Energy bounds for the spin-1 XX chain with correlated random bonds

An infinite chain has spins Sₙ of length 1 (ħ = 1). A bond of type A adds 0.75 (SˣₙSˣₙ₊₁ + SʸₙSʸₙ₊₁) to H, and one of type B adds SˣₙSˣₙ₊₁ + SʸₙSʸₙ₊₁. The letters form a Markov chain: A follows A with probability 2/3, and follows B with probability 1/2. Bound the ground-state energy per site, e.

Bounds are rounded outwards (lower ones down, upper ones up). Gaps and percentages come from the printed numbers.

A and B have frequencies 3/5 and 2/5. Share each term equally among the windows of three spins that hold it. H is the sum of the windows' operators, so e is at least the mean of their lowest levels.

bonds | frequency | operator | lowest level
AA | 2/5 | 0.375 (Sˣ₁Sˣ₂ + Sʸ₁Sʸ₂) + 0.375 (Sˣ₂Sˣ₃ + Sʸ₂Sʸ₃) | −3√6/8 ≈ −0.9186
AB | 1/5 | 0.375 (Sˣ₁Sˣ₂ + Sʸ₁Sʸ₂) + 0.5 (Sˣ₂Sˣ₃ + Sʸ₂Sʸ₃) | −1.0729
BA | 1/5 | 0.5 (Sˣ₁Sˣ₂ + Sʸ₁Sʸ₂) + 0.375 (Sˣ₂Sˣ₃ + Sʸ₂Sʸ₃) | −1.0729
BB | 1/5 | 0.5 (Sˣ₁Sˣ₂ + Sʸ₁Sʸ₂) + 0.5 (Sˣ₂Sˣ₃ + Sʸ₂Sʸ₃) | −√6/2 ≈ −1.2247

So e ≥ −1.0416.

On four spins equal shares give −1.0137. Shares may depend on the word, if they still add up along the chain. These optimized and rounded ones do better:

bonds | frequency | operator | lowest level
AAA | 4/15 | 0.2 (Sˣ₁Sˣ₂ + Sʸ₁Sʸ₂) + 0.4 (Sˣ₂Sˣ₃ + Sʸ₂Sʸ₃) + 0.15 (Sˣ₃Sˣ₄ + Sʸ₃Sʸ₄) | −0.8830
AAB | 2/15 | 0.2 (Sˣ₁Sˣ₂ + Sʸ₁Sʸ₂) + 0.4 (Sˣ₂Sˣ₃ + Sʸ₂Sʸ₃) + 0.2 (Sˣ₃Sˣ₄ + Sʸ₃Sʸ₄) | −0.9411
ABA | 1/10 | 0.2 (Sˣ₁Sˣ₂ + Sʸ₁Sʸ₂) + 0.6 (Sˣ₂Sˣ₃ + Sʸ₂Sʸ₃) + 0.25 (Sˣ₃Sˣ₄ + Sʸ₃Sʸ₄) | −1.2384
ABB | 1/10 | 0.2 (Sˣ₁Sˣ₂ + Sʸ₁Sʸ₂) + 0.5 (Sˣ₂Sˣ₃ + Sʸ₂Sʸ₃) + 0.3 (Sˣ₃Sˣ₄ + Sʸ₃Sʸ₄) | −1.1768
BAA | 2/15 | 0.2 (Sˣ₁Sˣ₂ + Sʸ₁Sʸ₂) + 0.3 (Sˣ₂Sˣ₃ + Sʸ₂Sʸ₃) + 0.15 (Sˣ₃Sˣ₄ + Sʸ₃Sʸ₄) | −0.7652
BAB | 1/15 | 0.2 (Sˣ₁Sˣ₂ + Sʸ₁Sʸ₂) + 0.3 (Sˣ₂Sˣ₃ + Sʸ₂Sʸ₃) + 0.2 (Sˣ₃Sˣ₄ + Sʸ₃Sʸ₄) | −0.8253
BBA | 1/10 | 0.3 (Sˣ₁Sˣ₂ + Sʸ₁Sʸ₂) + 0.5 (Sˣ₂Sˣ₃ + Sʸ₂Sʸ₃) + 0.25 (Sˣ₃Sˣ₄ + Sʸ₃Sʸ₄) | −1.2355
BBB | 1/10 | 0.3 (Sˣ₁Sˣ₂ + Sʸ₁Sʸ₂) + 0.4 (Sˣ₂Sˣ₃ + Sʸ₂Sʸ₃) + 0.3 (Sˣ₃Sˣ₄ + Sʸ₃Sʸ₄) | −1.1816

So e ≥ −1.0013.

From above, cut the chain into blocks in symmetrized ground states, so that cut bonds average to zero. For example, open blocks have ground energies −1.061 for A, −1.414 for B, −2.681 for AAA, −2.998 for AAB, −2.954 for ABA, −3.263 for ABB, −3.318 for BAB and −3.575 for BBB. Cuts chosen from left to right, each after seeing the bonds of the longest allowed block and the next bond, give e ≤ −0.601 for blocks of up to 2 spins, −0.765 for 4, −0.828 for 6 and −0.859 for 8.

In the optimized lower bounds below, each window may pass to the next any operator on their common spins, which can beat the shares printed above. A gap is the distance to −0.859, as a fraction of |e| ≈ 0.859.

spins | words | equal shares | gap | optimized | gap | time
3 | 4 | −1.0416 | 21% | −1.034 | 20% | 0.3 s
4 | 8 | −1.0137 | 18% | −0.998 | 16% | 2 s

Hence −0.998 ≤ e ≤ −0.859. The lower bound comes from the optimized windows of four spins in this table, by a separate certificate that is not printed. As an uncertified estimate, a matrix-product state on a typical sample of 1500 bonds has −0.950 per site, which suggests that roughly 65% of this gap is the upper bound's.